Delsarte–Yudin bounds for 44 particles on the sphere S² with the softened repulsion 1/(r² + 0.1)²

N = 44 classical particles lie on the unit sphere in ℝ³, and r is the chord between two. The energy E sums 1/(r² + 0.1)² over all 946 pairs, and E₀ is its minimum.

Bounds are rounded outwards (lower ones down, upper ones up). Gaps come from the printed bounds, and shares of the gap are rounded so that they add up.

With t = x·y = 1 − r²/2, a pair has f(t) = 1/(2.1 − 2t)². The zonal polynomials of S² are P₁ = t, P₂ = (3t² − 1)/2, P₃ = (5t³ − 3t)/2, P₄ = (35t⁴ − 30t² + 3)/8, P₅ = (63t⁵ − 70t³ + 15t)/8, P₆ = (231t⁶ − 315t⁴ + 105t² − 5)/16, P₇ = (429t⁷ − 693t⁵ + 315t³ − 35t)/16, … By the addition theorem, each structure factor S_k = 1 + (1/22) Σ_pairs P_k(t) is a sum of squares. For h = Σ c_k P_k,
E = 968 c₀ − 22 h(1) + Σ_pairs (f − h) + 22 Σ_(k≥1) c_k S_k,
so E₀ ≥ 968 c₀ − 22 h(1) if h ≤ f and c₁, c₂, … ≥ 0.

Where should h touch f? The uniform moments are ⟨t^j⟩ = 0, 1/3, 0, 1/5, 0, 1/7, 0, 1/9, 0, … If S₁ to S_m vanished, a particle's 43 partners would have Σ t^j = 44⟨t^j⟩ − 1 = −1, 41/3, −1, 39/5, −1, 37/7, −1, 35/9, −1, … up to j = m. Rule m, the Gauss or Radau quadrature for these sums, puts w partners at each root t of a polynomial. As f's derivatives are nonnegative, its Hermite interpolant there is an h ≤ f. Each has c_k ≥ 0, and proves E₀ ≥ 22 Σ w f. The last column is the rule's own 1 + Σ w P_(m+1)(t), which no real configuration can make negative. The table skips some m, and its entries are calculated from the unrounded t and w.
m | polynomial | t (w) | f(t) | lower bound | S_(m+1)
1 | 43t + 1 | −0.023 (43) | 0.2170 | 205 | −20
2 | (t + 1)(63t − 19) | −1 (10.73), 0.302 (32.27) | 0.05949, 0.4463 | 330 | −22
3 | 60t² + 3t − 19 | −0.588 (21.43), 0.538 (21.57) | 0.09315, 0.9547 | 496 | −15
4 | (t + 1)(95t² − 32t − 19) | −1 (4.75), −0.309 (21.94), 0.646 (16.31) | 0.05949, 0.1353, 1.534 | 621 | −16
7 | 245t⁴ + 35t³ − 195t² − 15t + 18 | −0.867 (7.34), −0.367 (13.78), 0.288 (13.88), 0.802 (8) | 0.06804, 0.1246, 0.4309, 4.070 | 896.3 | −8.7
9 | 1197t⁵ + 315t⁴ − 1190t³ − 210t² + 225t + 15 | −0.913 (4.86), −0.570 (9.84), −0.064 (11.81), 0.451 (10.3), 0.832 (6.19) | 0.06490, 0.09531, 0.2014, 0.6965, 5.279 | 956.2 | −4.9
10 | (t + 1)(1617t⁵ − 105t⁴ − 1470t³ + 70t² + 245t − 5) | −1 (1.09), −0.824 (6.28), −0.454 (9.69), 0.020 (10.75), 0.486 (9.33), 0.837 (5.87) | 0.05949, 0.07116, 0.1106, 0.2358, 0.7846, 5.518 | 964.11 | −1.7
11 | 924t⁶ + 693t⁵ − 945t⁴ − 630t³ + 210t² + 105t − 5 | −0.957 (2.47), −0.761 (6.18), −0.406 (9.18), 0.044 (10.28), 0.493 (9.08), 0.838 (5.81) | 0.06204, 0.07621, 0.1179, 0.2472, 0.8051, 5.558 | 965.24 | 6.7
At m = 12, the rule has a root outside (−1, 1). Rule 11 has S₁₃ = 8.4, S₁₄ = −5.5, S₁₅ = −0.40, S₁₆ = 0.90, S₁₇ = −0.42.

For an explicit h of degree 7, round the nodes to −0.9, −0.9, −0.4, −0.4, 0.3, 0.3, 0.8, 0.8 (doubled where h is tangent). Calculated unrounded and shown to 4 decimals, f's divided differences are
order 0: 0.0657, 0.0657, 0.1189, 0.1189, 0.4444, 0.4444, 4, 4
order 1: 0.0674, 0.1063, 0.164, 0.4651, 1.1852, 7.1111, 32
order 2: 0.0778, 0.1154, 0.4301, 1.0288, 11.8519, 49.7778
order 3: 0.0752, 0.2622, 0.8553, 9.0192, 75.8519
order 4: 0.1559, 0.4942, 6.8033, 55.6938
order 5: 0.2819, 3.7112, 40.7421
order 6: 2.0172, 21.7829
order 7: 11.6268
h = 0.0657 + 0.0674(t + 0.9) + 0.0778(t + 0.9)² + 0.0752(t + 0.9)²(t + 0.4) + 0.1559(t + 0.9)²(t + 0.4)² + 0.2819(t + 0.9)²(t + 0.4)²(t − 0.3) + 2.0172(t + 0.9)²(t + 0.4)²(t − 0.3)² + 11.6268(t + 0.9)²(t + 0.4)²(t − 0.3)²(t − 0.8)
= 0.1381 + 0.5142t + 2.3211t² + 0.4495t³ − 9.2519t⁴ − 3.3573t⁵ + 15.9694t⁶ + 11.6268t⁷
= 1.3427 + 3.2207 P₁ + 3.8651 P₂ + 3.6203 P₃ + 2.8628 P₄ + 1.9587 P₅ + 1.1061 P₆ + 0.4336 P₇.
Here f − h = (t + 0.9)²(t + 0.4)²(t − 0.3)²(t − 0.8)² f⁽⁸⁾(ξ)/40320 ≥ 0, h(1) = 18.41 and E₀ ≥ 894.

Rule 11 violates S₁₄ ≥ 0. Linear programs go further, with h ≤ f proved in interval arithmetic.
degree | k > 11 held at S_k ≈ 0 | nearest shells t (w) with w ≥ 0.01, uncertified | lower bound | next S_k ≤ −0.002 (k ≤ 32) | seconds
14 | 14 | 0.051 (10.04), 0.494 (9.02), 0.838 (5.81) | 965.38 | S₁₅ = −6.1 | 0.08
15 | 14, 15 | 0.08 (8.72), 0.497 (8.85), 0.838 (5.79) | 965.66 | S₁₆ = −5.0 | 0.08
16 | 14, 15, 16 | 0.167 (4.66), 0.503 (8.51), 0.839 (5.77) | 965.97 | S₁₇ = −4.2 | 0.07
17 | 14, 15, 16, 17 | 0.296 (3.02), 0.514 (7.7), 0.839 (5.74) | 966.29 | S₁₈ = −2.9 | 0.07
32 | 14, 15, 16, 17, 18, 19, 23, 27, 28, 29, 30 | 0.421 (5.01), 0.545 (4.71), 0.839 (5.7) | 966.65 | – | 0.1

The best of 1000 numerical descents has, numerically, the point group Oh and 3 kinds of site (24 + 12 + 8), with t from −1 to 0.855. Its verified energy gives 966.65 ≤ E₀ ≤ 971.89. Relative to the upper bound, the gap is 79% at degree 1, 66% at 2, 49% at 3, 36% at 4, 7.8% at 7, 1.6% at 9, 0.80% at 10, 0.68% at 11, 0.67% at 14, 0.64% at 15, 0.61% at 16, 0.58% at 17 and 0.54% at 32.

Of the remaining gap of 5.24, Σ (f − h) supplies 31.3% (all shares are uncertified, and from unrounded values). Here the trial's pairs are assigned to the relaxed optimum's nearest shell in t, for the first 7 of 12:
r | partners, relaxed | partners, trial | share of gap
0.567 | 5.70 | 6 | 30.7%
0.954 | 4.71 | 4.36 | 0.3%
1.076 | 5.01 | 4.91 | 0.2%
1.302 | 0.34 | 1.09 | under 0.1%
1.379 | 7.08 | 7.09 | under 0.1%
1.488 | 3.63 | 3.27 | under 0.1%
1.660 | 1.76 | 1.64 | under 0.1%
The S_k supply 68.7%, with 11.9% from those that the next table leaves out. Forbidding P_k at degree 32 adds the last column to the relative gap. A 0 means zero within the solvers' tolerance.
k | c_k | relaxed S_k | trial S_k | share of gap | loss
1 | 4.08 | 0 | 0 | 0% | 91%
2 | 5.12 | 0 | 0 | 0% | 74%
8 | 0.996 | 0 | 0.061 | 25.4% | 5.9%
9 | 0.501 | 0 | 0 | 0% | 2.8%
10 | 0.200 | 0 | 0.30 | 25.0% | 0.72%
11 | 0.0492 | 0 | 0 | 0% | 0.043%
12 | 0 | 9.3 | 9.0 | 0% | 0
13 | 0 | 1.1 | 0 | 0% | 0
14 | 0.0171 | 0 | 0.89 | 6.4% | 0.071%

No slack term can exceed the gap, so a ground state has every r ≥ 0.34 (by interval bounds on the last f − h; the trial's least is 0.539) and S₁ ≤ 5.24/(22c₁) ≤ 0.059, or |Σx| ≤ 1.7.